Delsarte–Yudin bounds for 28 axes on ℝP¹³ with the Gaussian core exp(−2r²)

N = 28 undirected axes in ℝ¹⁴ act as classical particles. Two at an angle θ have the distance r = sin θ. The energy E sums exp(−2r²) over all 378 pairs, and E₀ is its minimum.

Bounds are rounded outwards (lower ones down, upper ones up). Gaps come from the printed bounds.

With t = cos²θ, a pair has f(t) = exp(2t − 2). The zonal polynomials of ℝP¹³ are P₁ = (14t − 1)/13, P₂ = (96t² − 32t + 1)/65, P₃ = (528t³ − 360t² + 54t − 1)/221, P₄ = (18304t⁴ − 19712t³ + 6160t² − 560t + 7)/4199, … By the addition theorem, each structure factor S_k = 1 + (1/14) Σ_pairs P_k(t) is a sum of squares. For h = Σ c_k P_k,
E = 392 c₀ − 14 h(1) + Σ_pairs (f − h) + 14 Σ_(k≥1) c_k S_k,
so E₀ ≥ 392 c₀ − 14 h(1) if h ≤ f and c₁, c₂, … ≥ 0.

Where should h touch f? The uniform moments are ⟨t^j⟩ = 1/14, 3/224, … If S₁ to S_m vanished, a particle's 27 partners would have Σ t^j = 28⟨t^j⟩ − 1 = 1, −5/8, … up to j = m. Rule m, the Gauss or Radau quadrature for these sums, puts w partners at each root t of a polynomial. As f's derivatives are nonnegative, its Hermite interpolant there is an h ≤ f. Each has c_k ≥ 0, and proves E₀ ≥ 14 Σ w f. The last column is the rule's own 1 + Σ w P_(m+1)(t), which no real configuration can make negative. All entries are calculated from the unrounded t and w.
m | polynomial | t (w) | f(t) | lower bound | S_(m+1)
1 | 27t − 1 | 1/27 (27) | 0.1457 | 55.0900 | 0.98
At m = 2, the rule has a root outside (0, 1). Rule 1 has S₃ = 1.1, S₄ = 0.96, S₅ = 1.0, S₆ = 0.99, S₇ = 1.0, and nothing negative up to k = 12, so by duality those degrees add nothing.

The tangent at t = 0.04 is, to 7 decimals,
h = 0.146607 + 0.2932139(t − 0.04)
= 0.1348784 + 0.2932139t
= 0.1558223 + 0.2722701 P₁.
Here f − h = (t − 0.04)² f⁽²⁾(ξ)/2 ≥ 0, h(1) = 0.428092 and E₀ ≥ 55.089.

The best of 1000 numerical descents has, numerically, 14 kinds of site, with t from 0.004 to 0.059. Its verified energy gives 55.0900 ≤ E₀ ≤ 55.1007. Random positions average 60.142, so the correlation energy (the amount that the upper bound saves) is 5.041. Relative to the correlation energy, the gap is 0.21% at degree 1.

Of the remaining gap of 0.0107, Σ (f − h) supplies 95.4% (all shares are uncertified, and from unrounded values). Here the trial's pairs are assigned to the relaxed optimum's nearest shell in t:
r | partners, relaxed | partners, trial | share of gap
0.981 | 27.0 | 27 | 95.4%
The S_k supply 4.6%. Forbidding P_k at degree 1 adds the last column to the relative gap. A 0 means zero within the solvers' tolerance.
k | c_k | relaxed S_k | trial S_k | share of gap | loss
1 | 0.271 | 0 | 0.00013 | 4.6% | 78%

No slack term can exceed the gap, so a ground state has every r ≥ 0.88 (by interval bounds on the last f − h; the trial's least is 0.970) and S₁ ≤ 0.0107/(14c₁) ≤ 0.0029.